Four estimates tested against bounds for two bosons and an impurity on a square

The bonds ⟨ij⟩ are 1–2, 1–4, 2–3, 3–4. Two bosons hop with amplitude −t and an impurity with −t′. Two bosons on one site have energy U, and each boson on the impurity's site adds V. On which side of the lowest eigenvalue E₀ do the usual estimates from three moments of a state φ fall?
  (a) t = 1; t′ = 2; U = 3; V = 2; φ is spread over all configurations
  (b) t = 2; t′ = 1; U = −2; V = 3; φ is built from a configuration of lowest energy

Bounds are rounded outwards (lower ones down, upper ones up), while estimates and Ritz values are rounded to the nearest. Percentages come from the rounded numbers as printed.

(a) Let ψ depend on the particles' sites, in the order named. No off-diagonal element is positive, so by Perron–Frobenius some ground state is nonnegative and has every symmetry. Up to the site permutations (1 2 3 4) and (1 3), and exchanging the bosons, the amplitudes (with their weights) are ψ₁ on [1,1,1] (4), ψ₂ on [1,1,2] (8), ψ₃ on [1,1,3] (4), ψ₄ on [1,2,1] (16), ψ₅ on [1,2,3] (16), ψ₆ on [1,3,1] (8), ψ₇ on [1,3,2] (8). The weight w counts the configurations that share an amplitude. H is symmetric for the squared norm Σ wψ², and ⟨H⟩ = Σ wψ(Hψ)/Σ wψ². On the amplitudes, H acts as
  (Hψ)₁ = 7ψ₁ − 4ψ₂ − 4ψ₄
  (Hψ)₂ = −2ψ₁ + 3ψ₂ − 2ψ₃ − 2ψ₄ − 2ψ₅
  (Hψ)₃ = −4ψ₂ + 3ψ₃ − 4ψ₅
  (Hψ)₄ = −ψ₁ − ψ₂ − 2ψ₅ − ψ₆ − ψ₇
  (Hψ)₅ = −ψ₂ − ψ₃ − 2ψ₄ − 2ψ₅ − ψ₆ − ψ₇
  (Hψ)₆ = −2ψ₄ − 2ψ₅ + 2ψ₆ − 4ψ₇
  (Hψ)₇ = −2ψ₄ − 2ψ₅ − 4ψ₆

φ = (1, 1, 1, 1, 1, 1, 1) has Hφ = (−1, −5, −5, −6, −8, −6, −8) and H²φ = (37, 25, 37, 36, 52, 48, 52). Its means of H, H² and H³ are −400/64, 2704/64, −17632/64, so its energy is η = −25/4, with variance σ² = 51/16 and third central moment κ = 909/32. In the span of φ and Hφ, the Ritz values are η + y ± √(y² + σ²) with y = κ/(2σ²), here −61/34 ± √(91809/4624 + 51/16) ≈ −6.594, 3.006, and φ's squared overlap with the lower state is p = [1 + y/√(y² + σ²)]/2 ≈ 0.964.

For any positive ψ, the lowest level is a weighted average of the entry-by-entry ratios Hψ/ψ, as the overlap of ψ with that nonnegative ground state shows. So the least ratio is a lower bound (Barta), while ⟨H⟩ is an upper bound. ψ = (20, 29, 33, 37, 50, 45, 53) gives Hψ = (−124, −193, −217, −247, −334, −296, −354), with ratios of about −6.2, −6.66, −6.58, −6.68, −6.68, −6.58, −6.68. The least gives E₀ ≥ −6.68, and ⟨H⟩ = (−9920 − 44776 − 28644 − 146224 − 267200 − 106560 − 150096)/(1600 + 6728 + 4356 + 21904 + 40000 + 16200 + 22472) ≤ −6.6521.

Hence −6.68 ≤ E₀ ≤ −6.6521, a gap of 0.42% of the trial energy's depth below the best unsymmetrized configuration (at 0). Numerically (uncertified) E₀ ≈ −6.6525, so the lower bound has 99% of the slack.

Set against that enclosure, the estimates from φ (with the Ritz values and p unrounded) are
  Weinstein, η − σ: −8.035, below E₀
  Temple, η − σ²/(β − η) with the upper Ritz value for β: −6.594, above E₀
  Davidson, which multiplies the lower Ritz value's gain on η by 2 − p: −6.607, above E₀
  connected moments, η − σ⁴/κ: −6.608, above E₀
Temple's formula has returned the lower Ritz value, an upper bound: it needs a β that is at most the second level.

(b) Now
  (Hψ)₁ = 4ψ₁ − 2ψ₂ − 8ψ₄
  (Hψ)₂ = −ψ₁ − 2ψ₂ − ψ₃ − 4ψ₄ − 4ψ₅
  (Hψ)₃ = −2ψ₂ − 2ψ₃ − 8ψ₅
  (Hψ)₄ = −2ψ₁ − 2ψ₂ + 2ψ₄ − ψ₅ − 2ψ₆ − 2ψ₇
  (Hψ)₅ = −2ψ₂ − 2ψ₃ − ψ₄ − ψ₅ − 2ψ₆ − 2ψ₇
  (Hψ)₆ = −4ψ₄ − 4ψ₅ + 3ψ₆ − 2ψ₇
  (Hψ)₇ = −4ψ₄ − 4ψ₅ − 2ψ₆

φ = (0, 1, 0, 0, 0, 0, 0) has Hφ = (−2, −2, −2, −2, −2, 0, 0) and H²φ = (12, 24, 24, 6, 12, 16, 16). Its means of H, H² and H³ are −16/8, 192/8, −1248/8, so η = −2, with σ² = 20 and κ = −28. The Ritz values are −27/10 ± √(49/100 + 20) ≈ −7.227, 1.827, and p ≈ 0.423.

ψ = (23, 46, 56, 26, 41, 27, 34) gives Hψ = (−208, −439, −532, −249, −393, −255, −322), with ratios of about −9.04, −9.54, −9.5, −9.58, −9.59, −9.44, −9.47. The least gives E₀ ≥ −393/41 ≥ −9.5854, and ⟨H⟩ = (−19136 − 161552 − 119168 − 103584 − 257808 − 55080 − 87584)/(2116 + 16928 + 12544 + 10816 + 26896 + 5832 + 9248) ≤ −9.5272.

Hence −9.5854 ≤ E₀ ≤ −9.5272, a gap of 0.77% of the trial energy's depth below the best unsymmetrized configuration (at −2). Numerically E₀ ≈ −9.5279, so the lower bound has 99% of the slack.

Set against that enclosure, the estimates from φ (with the Ritz values and p unrounded) are
  Weinstein: −6.472, above E₀
  Temple: −7.227, above E₀
  Davidson: −10.244, below E₀
  connected moments: 12.286, above E₀
Weinstein's interval η ± σ always holds some level, but here not the lowest.